Ising model on the simple cubic lattice, with J₁, J₂, J₃, J₅, J₆ and h

The infinite simple cubic lattice consists of the integer points (x, y, z), with metric R² = x² + y² + z². Each site has a spin σ = ±1, and H = Σ J σᵢσⱼ − Σ h σᵢ, counting each pair once, with couplings labelled by symmetry class.

class | R² | example | pairs per site
1 | 1 | (0,0,0) to (1,0,0) | 3
2 | 2 | (0,0,0) to (1,1,0) | 6
3 | 3 | (0,0,0) to (1,1,1) | 4
5 | 5 | (0,0,0) to (2,1,0) | 12
6 | 6 | (0,0,0) to (2,1,1) | 12

Bound the ground-state energy per site, E₀, for (J₁, J₂, J₃, J₅, J₆, h) = (−4, −1, −1, 1, 1, 1), (5, −1, 1, 1, 1, 71), (4, 1, 2, 1, 2, 51) and (20, 9, 8, −11, 9, 247).

With spatial averages M = ⟨σ⟩ and C = ⟨σᵢσⱼ⟩, the energy per site is E = 3J₁C₁ + 6J₂C₂ + 4J₃C₃ + 12J₅C₅ + 12J₆C₆ − hM. An inequality that holds in every state of a small cluster can be averaged over all the cluster's symmetry images. That makes it a linear constraint on these moments in any configuration, periodic or not. Below, a, b, c, … are the values on a cluster's sites, in order, and brackets give the classes of their pairs. Each step adds a constraint that the last optimum violates, and minimizes E again. The steps were picked from a wider search, with the final certificate known.

For (−4, −1, −1, 1, 1, 1), E = −M − 12C₁ − 6C₂ − 4C₃ + 12C₅ + 12C₆. Term by term, E ≥ −47 at the moments (M, C₁, C₂, C₃, C₅, C₆) = (1, 1, 1, 1, −1, −1).
On the pair a (0,0,0), b (2,1,0) [in class 5], L₁ = ⟨(1−a)(1−b)⟩ = 1 − 2M + C₅ ≥ 0. It was −2 at the last optimum; now linear programming gives E ≥ −46 at (0, 1, 1, 1, −1, −1).
On the triangle a (0,0,0), b (1,0,0), c (2,1,0) [ab in class 1; bc in 2; ac in 5], ⟨(a−b+c)²⟩ = 3 − 2C₁ − 2C₂ + 2C₅ ≥ 1, as the sum is odd, so L₂ = 1 − C₁ − C₂ + C₅ ≥ 0. It was −2; now E ≥ −34 at (0, 1, −1, 1, −1, −1).
On (0,0,0), (1,0,0), (2,1,1) [ab in 1; bc in 3; ac in 6], (a−b+c)² ≥ 1 gives L₃ = 1 − C₁ − C₃ + C₆ ≥ 0. It was −2; now E ≥ −26 at (0, 1, −1, −1, −1, −1).
On (0,0,0), (1,2,0), (2,0,1) [ab, ac in 5; bc in 6], (a+b+c)² ≥ 1 gives L₄ = 1 + 2C₅ + C₆ ≥ 0. It was −2; now E ≥ −41/2 at (1/2, 1, 0, −1, 0, −1).
On (1,2,0), (0,0,1), (2,1,2) [all pairs in class 6], (a+b+c)² ≥ 1 gives L₅ = 1 + 3C₆ ≥ 0. It was −2; now E ≥ −17 at (1/3, 1, −1/3, −1/3, −1/3, −1/3).
On (0,0,0), (1,0,0), (0,1,0) [ab, ac in 1; bc in 2], (b+c−a)² ≥ 1 gives L₆ = 1 − 2C₁ + C₂ ≥ 0. It was −4/3; now E ≥ −145/9 at (1/3, 5/9, 1/9, 1/9, −1/3, −1/3).
On a (0,0,0), b (0,1,0), c (1,1,0), d (−1,0,1), e (0,0,1) [ab, ae, bc, de in 1; ac, ad, be in 2; bd, ce in 3; cd in 6], ⟨(a−b+c+d−e)²⟩ = 5 − 8C₁ + 6C₂ − 4C₃ + 2C₆ ≥ 1, so L₇ = 2 − 4C₁ + 3C₂ − 2C₃ + C₆ ≥ 0. It was −4/9; now E ≥ −239/15 at (1/3, 7/15, 1/5, 1/5, −1/3, −1/3).
On the centred triangle a (0,1,−1), b (−1,−1,0), c (0,0,0), d (1,0,1) [ac, bc, cd in 2; ab, ad, bd in 6], ⟨(a+b−c+d−1)²⟩ = 5 − 4M − 6C₂ + 6C₆ ≥ 1, so L₈ = 2 − 2M − 3C₂ + 3C₆ ≥ 0. It was −4/15; now E ≥ −79/5 at (1/5, 7/15, 1/5, 1/5, −1/3, −1/3).
On a (0,0,−1), b (2,0,0), c (1,1,0), d (1,2,0), e (0,1,1), add these lines, whose means follow the arrows:
  −cd → −C₁
  −(bc + ce) → −2C₂
  de − ac → 0, in class 3
  ab + ae + bd → 3C₅
  ad + be → 2C₆
Over 2⁵ states the least sum is −2, so L₉ = 2 − C₁ − 2C₂ + 3C₅ + 2C₆ ≥ 0. It was −8/15; now E ≥ −14 at (0, 2/3, 1/3, 0, 0, −1/3).
The certificate is E + 14 = (3/4)L₂ + 2L₃ + (3/4)L₆ + L₇ + (1/2)L₈ + (15/4)L₉, in which no term is negative. From above, a search of periodic cells suggests σ = −1 only where z ≡ 0, 1 mod 4 (4-site cell). Per cell 2 of 12, 8 of 24, 8 of 16, 24 of 48 and 32 of 48 pairs are antiparallel, which matches the optimum, so E₀ = −14.
Relative to the ordering energy (a uniformly random configuration’s energy minus this one’s), 14, the gap went 236%, 229%, 143%, 86%, 46%, 21%, 15%, 14%, 13%, 0, and dropping one constraint reopens it to 3.2% (L₂), 7.1% (L₃), 2.9% (L₇), 3.6% (L₈) or 13% (L₉). Dropping just L₆ costs nothing. For general couplings the multipliers are (12J₅ + 3h − 3J₁ − 12J₂ − 12J₃ − 48J₆)/4 on L₂, 8J₆ − J₁ − 4J₂ − 12J₅ − 2h on L₃, (20J₃ + 32J₆ − 7J₁ − 4J₂ − 36J₅ − 5h)/4 on L₆, (J₁ + 4J₂ − 4J₃ + 12J₅ − 8J₆ + 2h)/2 on L₇, h/2 on L₈ and (J₁ + 4J₂ + 4J₃ + 12J₅ + 16J₆ − h)/4 on L₉. Varying h alone, the proof holds for 0 ≤ h ≤ 8/5.

For (5, −1, 1, 1, 1, 71), E = −71M + 15C₁ − 6C₂ + 4C₃ + 12C₅ + 12C₆. With L₁ to L₉, E ≥ −80 at (1, −1, −1/3, −1, 1, −1/3).
On (0,0,0), (1,0,0) [in class 1], L₁₀ = ⟨(1−a)(1−b)⟩ = 1 − 2M + C₁ ≥ 0. It was −2; now E ≥ −324/7 at (5/7, 3/7, −1/7, −1, 3/7, −1/3).
On (0,0,0), (2,1,1) [in class 6], L₁₁ = ⟨(1−a)(1−b)⟩ = 1 − 2M + C₆ ≥ 0. It was −16/21; now E ≥ −42 at (1, 1, 1, −1, 1, 1).
On (0,0,0), (1,1,1) [in class 3], L₁₂ = ⟨(1−a)(1−b)⟩ = 1 − 2M + C₃ ≥ 0. It was −2; now E ≥ −116/3 at (1/3, −1/3, 1/9, −1/3, −1/3, −1/3).
On the tetrahedron a (0,0,−1), b (2,0,0), c (1,2,0), d (0,1,1) [cd in 3; ab, ad, bc in 5; ac, bd in 6], ⟨(a+b+c+d−1)²⟩ = 5 − 8M + 2C₃ + 6C₅ + 4C₆ ≥ 1, so L₁₃ = 2 − 4M + C₃ + 3C₅ + 2C₆ ≥ 0. It was −4/3; now E ≥ −75/2 at (1/2, 0, 1/3, 0, 0, 0).
On a (0,0,0), b (1,2,0), c (2,0,1), d (2,1,1), e (1,2,1), f (0,1,2), g (1,1,2), add:
  −4(a + b + c + d + e + f + g) → −28M
  be + cd + fg → 3C₁
  de + dg + eg → 3C₂
  bd + cg + ef → 3C₃
  ab + ac + af + bg + ce + df → 6C₅
  ad + ae + ag + bc + bf + cf → 6C₆
Over 2⁷ states the least sum is −11, so L₁₄ = 11 − 28M + 3C₁ + 3C₂ + 3C₃ + 6C₅ + 6C₆ ≥ 0. It was −2; now E ≥ −109/3 at (2/3, 1/3, 5/9, 1/3, 1/3, 1/3).
The certificate is E + 109/3 = (17/2)L₁ + (31/12)L₈ + (53/4)L₁₀ + (3/4)L₁₁ + (9/4)L₁₂ + (7/12)L₁₄. Take σ = −1 only where 3x + 3y + z ≡ 0 mod 6 (6-site cell). Per cell 6 of 18, 8 of 36, 8 of 24, 24 of 72 and 24 of 72 pairs are antiparallel, which matches the optimum, so E₀ = −109/3.
Relative to the ordering energy, 109/3, the gap went 120%, 27%, 16%, 6.4%, 3.2%, 0, and dropping one constraint reopens it to 6.2% (L₁), 14% (L₈), 62% (L₁₀), 0.49% (L₁₁), 8.3% (L₁₂) or 3.2% (L₁₄). As C₁ = 1/3 − L₁ + (1/6)L₈ + (1/2)L₁₀ − (3/2)L₁₁ − (1/2)L₁₂ + (1/6)L₁₄, any configuration within ε of E₀ has 1/3 − 2ε ≤ C₁ ≤ 1/3 + (2/7)ε.

For (4, 1, 2, 1, 2, 51), E = −51M + 12C₁ + 6C₂ + 8C₃ + 12C₅ + 24C₆. With L₁ to L₁₄, E ≥ −205/6 at (−1/30, −1, −1, −1, −7/45, −1/3).
On the rectangle a (0,0,0), b (2,1,0), c (0,0,1), d (2,1,1) [ac, bd in 1; ab, cd in 5; ad, bc in 6], ⟨(a+b+c+d−1)²⟩ = 5 − 8M + 4C₁ + 4C₅ + 4C₆ ≥ 1, so L₁₅ = 1 − 2M + C₁ + C₅ + C₆ ≥ 0. It was −19/45; now E ≥ −251/8 at (1/8, −3/4, −1, −3/4, 1/3, −1/3).
On the tetrahedron a (1,1,−1), b (0,−1,0), c (0,0,0), d (2,0,1) [bc in 1; ac in 3; cd in 5; ab, ad, bd in 6], ⟨(a+b+c+d−1)²⟩ = 5 − 8M + 2C₁ + 2C₃ + 2C₅ + 6C₆ ≥ 1, so L₁₆ = 2 − 4M + C₁ + C₃ + C₅ + 3C₆ ≥ 0. It was −2/3; now E ≥ −329/12 at (1/4, −1/2, −1, 1/6, 1/3, −1/3).
On (0,0,0), (1,1,0) [in class 2], L₁₇ = ⟨(1−a)(1−b)⟩ = 1 − 2M + C₂ ≥ 0. It was −1/2; now E ≥ −26 at (0, −1, −1, −1, 0, 0).
On a (−1,−1,−1), b (0,0,0), c (1,0,0), d (0,1,0), e (0,0,1) [bc, bd, be in 1; cd, ce, de in 2; ab in 3; ac, ad, ae in 6], ⟨(a+b+c+d+e−2)²⟩ = 9 − 20M + 6C₁ + 6C₂ + 2C₃ + 6C₆ ≥ 1, so L₁₈ = 4 − 10M + 3C₁ + 3C₂ + C₃ + 3C₆ ≥ 0. It was −3; now E ≥ −23 at (1/3, 1/9, −1/9, 1/3, −1/9, −1/3).
On the sites of L₁₄, add:
  −2(a + b + c + d + e + f + g) → −14M
  be + cd + fg → 3C₁
  de + dg + eg → 3C₂
  bd + cg + ef → 3C₃
  ab + ac + af + bg + ce + df → 6C₅
  ad + ae + ag + bc + bf + cf → 6C₆
Over 2⁷ states the least sum is −5, so L₁₉ = 5 − 14M + 3C₁ + 3C₂ + 3C₃ + 6C₅ + 6C₆ ≥ 0. It was −4/3; now E ≥ −65/3 at (1/3, −1/9, 1/9, 1/3, 1/9, −1/3).
The certificate is E + 65/3 = (1/24)L₅ + (7/4)L₈ + (1/4)L₁₅ + (1/2)L₁₆ + (15/8)L₁₈ + (15/8)L₁₉. Take σ = −1 only where 3x + 3y + z ≡ 0, 1 mod 6 (6-site cell). Per cell 10 of 18, 16 of 36, 8 of 24, 32 of 72 and 48 of 72 pairs are antiparallel, which matches the optimum, so E₀ = −65/3.
Relative to the ordering energy, 65/3, the gap went 58%, 45%, 27%, 20%, 6.2%, 0, and dropping one constraint reopens it to 2.2% (L₈), 0.38% (L₁₅), 1.5% (L₁₆), 8.2% (L₁₈) or 6.2% (L₁₉). Dropping just L₅ costs nothing. The simpler choice of σ = −1 only where 2x + 2y + z ≡ 0 mod 4 (4-site cell) has moments (1/2, 0, 1/3, 0, 1/3, 0), so the certificate's nonzero terms are L₅ = 1, L₁₅ = 1/3, L₁₆ = 1/3 and L₁₉ = 1, and it lies (1/24)·1 + (1/4)·(1/3) + (1/2)·(1/3) + (15/8)·1 = 13/6 above the lower bound.

For (20, 9, 8, −11, 9, 247), E = −247M + 60C₁ + 54C₂ + 32C₃ − 132C₅ + 108C₆. With L₁ to L₁₉, E ≥ −745/3 at (1/3, 1/9, 1/9, −1/3, 1, −1/3).
On the tetrahedron a (2,0,0), b (0,1,0), c (1,2,0), d (0,0,1) [bc, bd in 2; ab, ac, ad in 5; cd in 6], ⟨(b+c+d−a−1)²⟩ = 5 − 4M + 4C₂ − 6C₅ + 2C₆ ≥ 1, so L₂₀ = 2 − 2M + 2C₂ − 3C₅ + C₆ ≥ 0. It was −16/9; now E ≥ −211 at (0, −1, 7/18, −1, 5/6, −5/18).
On the tetrahedron a (0,0,0), b (1,2,0), c (2,0,1), d (0,1,2) [ab, ac, ad in 5; bc, bd, cd in 6], ⟨(b+c+d−a−1)²⟩ = 5 − 4M − 6C₅ + 6C₆ ≥ 1, so L₂₁ = 2 − 2M − 3C₅ + 3C₆ ≥ 0. It was −4/3; now E ≥ −180 at (0, −1, 0, −1, 2/3, 0).
On a (0,0,0), b (1,0,0), c (0,1,0), d (1,1,0), e (0,0,1), f (1,0,1), g (0,1,1), add:
  −4(a + b + c + d + e + f + g) → −28M
  ab + ac + ae + bd + bf + cd + cg + ef + eg → 9C₁
  ad + af + ag + bc + be + ce + df + dg + fg → 9C₂
  bg + cf + de → 3C₃
Over 2⁷ states the least sum is −11, so L₂₂ = 11 − 28M + 9C₁ + 9C₂ + 3C₃ ≥ 0. It was −1; now E ≥ −530/3 at (0, −1, 1/9, −1, 7/9, 1/9).
On the cube a (0,0,0), b (1,0,0), c (0,1,0), d (1,1,0), e (0,0,1), f (1,0,1), g (0,1,1), k (1,1,1), add:
  −3(a + b + c + d + e + f + g + k) → −24M
  ab + ac + ae + bd + bf + cd + cg + dk + ef + eg + fk + gk → 12C₁
  ad + af + ag + bc + be + bk + ce + ck + df + dg + ek + fg → 12C₂
  ak + bg + cf + de → 4C₃
Over 2⁸ states the least sum is −8, so L₂₃ = 2 − 6M + 3C₁ + 3C₂ + C₃ ≥ 0. It was −5/3; now E ≥ −635/4 at (1/4, −1/2, 1/2, −1/2, 1, 1/2).
On a (0,0,0), b (1,0,0), c (2,0,0), d (0,1,0), e (1,1,0), f (0,0,1), g (1,0,1), k (1,1,1), l (2,1,1), add:
  −2(c + d + f + l) − 4(a + b + e + g + k) → −28M
  ab + ad + af + bc + be + bg + de + ek + fg + gk + kl → 11C₁
  2cl + ae + ag + bk + df + eg → 7C₂
  ak + bl + ck + dg + ef → 5C₃
  −(cd + cf + dl + fl) → −4C₅
Over 2⁹ states the least sum is −13, so L₂₄ = 13 − 28M + 11C₁ + 7C₂ + 5C₃ − 4C₅ ≥ 0. It was −5/2; now E ≥ −305/2 at (1/2, 1/6, 1/6, 0, 1/2, 1/6).
The certificate is E + 305/2 = 7L₁₂ + (9/2)L₂₀ + (69/2)L₂₁ + (5/4)L₂₂ + (5/2)L₂₃ + (15/4)L₂₄. Take σ = −1 only at (0,0,0), (1,0,1), with periods (2,0,0), (1,2,0), (1,0,2) (8-site cell). Per cell 10 of 24, 20 of 48, 16 of 32, 24 of 96 and 40 of 96 pairs are antiparallel, which matches the optimum, so E₀ = −305/2.
Relative to the ordering energy, 305/2, the gap went 63%, 38%, 18%, 16%, 4.1%, 0, and dropping one constraint reopens it to 3.5% (L₁₂), 3.7% (L₂₀), 27% (L₂₁), 0.66% (L₂₂), 0.75% (L₂₃) or 4.1% (L₂₄). The simpler choice of σ = −1 only where 2x + 2y + z ≡ 0 mod 4 (4-site cell) has moments (1/2, 0, 1/3, 0, 1/3, 0), so the certificate's nonzero term is L₂₀ = 2/3, and it lies (9/2)·(2/3) = 3 above the lower bound.

The searches whose results were kept took 3 s.